The best shape of cluster for the spinless t–V model on the tetragonal lattice at n = 1/3

Spinless fermions move on an infinite three-dimensional lattice. The bond vectors, in the lattice basis, are of two types:
  α (in the layers): (1,0,0), (0,1,0), with t = 1, V = 1
  β (between layers): (0,0,1), with t = 0.7, V = 0.7
Each site has six bonds.

  H = Σ_bonds [−t T_ij + V n_i n_j],

with T_ij = c†_i c_j + h.c. and n_i = c†_i c_i. There are n = 1/3 fermions per site, and e is the ground-state energy per site.

Which of these clusters of nine sites gives the highest lower bound on e? Sites are named by position, so 100 is the site at (1,0,0).
  (a) 013 103 110 111 112 113 114 123 213
  (b) 021 101 111 120 121 122 131 221 321
  (c) 012 013 022 023 101 110 111 112 122
  (d) 000 001 010 100 110 111 120 121 210
  (e) 002 012 022 102 110 111 112 122 212
  (f) 002 010 011 012 021 102 111 112 121
  (g) 000 001 010 011 020 100 110 111 120
  (h) 000 001 002 010 011 100 101 110 111
  (i) 000 001 010 011 020 100 101 110 111

Bounds are rounded outwards (lower ones down, upper ones up). Gaps come from the printed numbers.

Averaging a ground state over the lattice's symmetries keeps its energy and gives equivalent terms equal means. So if a cluster operator h has the same total coefficient, for each type of term, as one cell of H − μ Σ n_i, then e − (1/3)μ = ⟨h⟩, which is at least the lowest level λ of h over all sectors of particle number. Each bound has its own best μ, and a cluster's means refer to a mixture of the lowest states of h with the right density. A cell has two α bonds and one β bond, so with the sites numbered as listed, equal weights are:
cluster | bonds | shape | weight of a bond (α, β) | of a site
(a) | α 16 26 68 69, β 34 45 56 67 | tree | 1/2, 1/4 | 1/9
(b) | α 15 23 35 57 58 89, β 45 56 | tree | 1/3, 1/2 | 1/9
(c) | α 13 18 24 39 57 89, β 12 34 67 78 | two 4-rings, three dangling sites | 1/3, 1/4 | 1/9
(d) | α 13 14 35 45 57 59 68, β 12 56 78 | two 4-rings, two dangling sites | 2/7, 1/3 | 1/9
(e) | α 12 14 23 27 38 47 78 79, β 56 67 | two 4-rings, three dangling sites | 1/4, 1/2 | 1/9
(f) | α 14 16 35 37 48 59 68 79, β 23 34 78 | three 4-rings, one dangling site | 1/4, 1/3 | 1/9
(g) | α 13 16 24 35 37 48 59 67 79, β 12 34 78 | four 4-rings | 2/9, 1/3 | 1/9
(h) | α 14 16 25 27 48 59 68 79, β 12 23 45 67 89 | six 4-rings, one dangling site | 1/4, 1/5 | 1/9
(i) | α 13 16 24 27 35 38 49 68 79, β 12 34 67 89 | six 4-rings, one dangling site | 2/9, 1/4 | 1/9

Upper bounds come from trial states. Uncorrelated sites, filled at random, have energy 0.3. A Hartree–Fock state with about equal densities on all sites gives e ≤ −0.5902. Separate rods holding 13/18 of the bonds, in matrix-product states of bond dimension 50, give e ≤ −0.4884. A gap is the distance from a lower bound to −0.5902, relative to the energy 0.3 + 0.5902 = 0.8902 gained over the uncorrelated sites.

Each bound is at its best μ. N lists the particle numbers in one optimal mixture, with uncertified probabilities.
cluster | equal weights | optimized weights | gap | N | seconds
(a) | −1.1722 | −0.9248 | 38% | 1 (0.17), 2 (0.54), 3 (0.04), 6 (0.13), 7 (0.11), 8 (0.01) | 0.4
(b) | −1.3089 | −0.9137 | 36% | 1 (0.123), 2 (0.582), 5 (0.054), 6 (0.241) | 0.3
(c) | −1.3701 | −1.1115 | 59% | 2 (0.035), 3 (0.930), 4 (0.035) | 0.6
(d) | −1.2231 | −0.9956 | 46% | 2 (0.27), 3 (0.60), 4 (0.03), 5 (0.07), 6 (0.03) | 0.5
(e) | −1.2360 | −0.9929 | 45% | 2 (0.41), 3 (0.29), 4 (0.19), 5 (0.11) | 0.4
(f) | −1.1638 | −1.0643 | 53% | 3 | 0.5
(g) | −1.0691 | −0.9628 | 42% | 2 (0.133), 3 (0.734), 4 (0.133) | 0.5
(h) | −1.0425 | −0.9751 | 43% | 2 (0.24), 3 (0.52), 4 (0.24) | 0.3
(i) | −1.0127 | −0.9542 | 41% | 2 (0.05), 3 (0.90), 4 (0.05) | 0.3

Cluster (b) is best after optimization, while with equal weights (i) is best. More bonds do not settle it: (h) has 13, against 8 in (b). Reweighting helps (b) most, by 0.3952.

The weights of (c), at μ = −0.2, round to
  h = −0.48 T_13 − 0.51 T_18 − 0.17 T_24 − 0.49 T_39 − 0.01 T_57 − 0.34 T_89 − 0.33 T_12 − 0.31 T_34 − 0.01 T_67 − 0.05 T_78 + 0.82 n_1 n_3 + 0.56 n_1 n_8 − 0.09 n_2 n_4 + 0.52 n_3 n_9 + 0.02 n_5 n_7 + 0.17 n_8 n_9 + 0.33 n_1 n_2 + 0.32 n_3 n_4 + 0.01 n_6 n_7 + 0.04 n_7 n_8 − 0.1 n_1 + 0.12 n_2 − 0.09 n_3 + 0.11 n_4 + 0.01 n_7 + 0.08 n_8 + 0.07 n_9.
With 0, 1, 2, … fermions the lowest levels are about 0.00, −1.016, −1.047, −1.048, −1.043, −1.031, −0.96, −0.47, 0.56, 2.90. The proved minimum gives e ≥ −1.0480 − 0.2 × 1/3 ≥ −1.1147. A separate certificate, not shown, has less rounded coefficients, and its own minimum over all particle numbers gives −1.1115.

The weights of (a), at μ = 0.33, round to
  h = −2(T_16 + T_26 + T_68 + T_69)/4 − 0.01 T_45 − 0.34 T_56 − 0.35 T_67 + 2(n_1 n_6 + n_2 n_6 + n_6 n_8 + n_6 n_9)/4 − 0.01 n_4 n_5 + 0.4 n_5 n_6 + 0.31 n_6 n_7 − 0.38(n_1 + n_2 + n_8 + n_9)/4 − 0.12 n_5 + 0.29 n_6 − 0.12 n_7.
The levels are about 0.00, −1.035, −1.038, −1.038, −1.036, −1.029, −1.029, −1.038, −1.038, 2.37. The proved minimum gives e ≥ −1.0382 + 0.33 × 1/3 = −0.9282. A separate certificate with less rounded coefficients gives −0.9248.

For (b), at μ = 0.27, h is the sum over rows of the coefficient times the average of the operators.
operators | equal share | mean at equal shares (uncertified) | optimized coefficient, rounded
T_ij on α bonds, total −2:
  T_15, T_57 | 1/3 | 0.45 | −1.02
  T_23, T_89 | 1/3 | 0.95 | −0.06
  T_35, T_58 | 1/3 | 0.25 | −0.92
n_i n_j on α bonds, total 2:
  n_1 n_5, n_5 n_7 | 1/3 | 0.01 | 0.23
  n_2 n_3, n_8 n_9 | 1/3 | 0.02 | 0.25
  n_3 n_5, n_5 n_8 | 1/3 | 0.14 | 1.52
n_i, total −0.27:
  n_1, n_7 | 2/9 | 0.14 | −0.04
  n_2, n_9 | 2/9 | 0.59 | −0.01
  n_3, n_8 | 2/9 | 0.41 | −0.31
  n_4, n_6 | 2/9 | 0.15 | −0.2
  n_5 | 1/9 | 0.42 | 0.29
The terms that leave no choice add −0.7(T_45 + T_56)/2 + 0.7(n_4 n_5 + n_5 n_6)/2.
The levels are about 0.00, −1.006, −1.006, −1.005, −0.989, −0.997, −0.997, −0.88, −0.74, 2.43. The proved minimum gives e ≥ −1.0065 + 0.27 × 1/3 = −0.9165. A separate certificate with less rounded coefficients gives −0.9137. Equal weights let ⟨T_23⟩ exceed ⟨T_35⟩ by 0.70, and the optimum brings both to about 0.40.

The gap 0.3235 of (b) splits among the terms of H by the difference of their uncertified means:
term | coefficient per site | mean in the bound | in the best trial state | part of the gap
T_ij on α bonds | −2 | 0.3995 | 0.3392 | 0.121
T_ij on β bonds | −0.7 | 0.2976 | 0.2095 | 0.062
n_i n_j on α bonds | 2 | 0.0321 | 0.0823 | 0.100
n_i n_j on β bonds | 0.7 | 0.0421 | 0.1001 | 0.041

Two shapes can share H, each adding its own λ. Pairing (b) with (i) gives −0.9128 and with (h) −0.9129, and pairing it with (a), (c), (d), (e), (f) or (g) gains nothing at this precision.

Result: −0.9128 ≤ e ≤ −0.5902, a gap of 36%. The lower bound comes from pairing (b) with (i), by a separate certificate that is not shown.

With V tripled, the optimized bounds become (a) −0.8468, (b) −0.8111, (c) −0.9485, (d) −0.8390, (e) −0.8268, (f) −0.8788, (g) −0.7659, (h) −0.7650 and (i) −0.7407, so now (i) is best.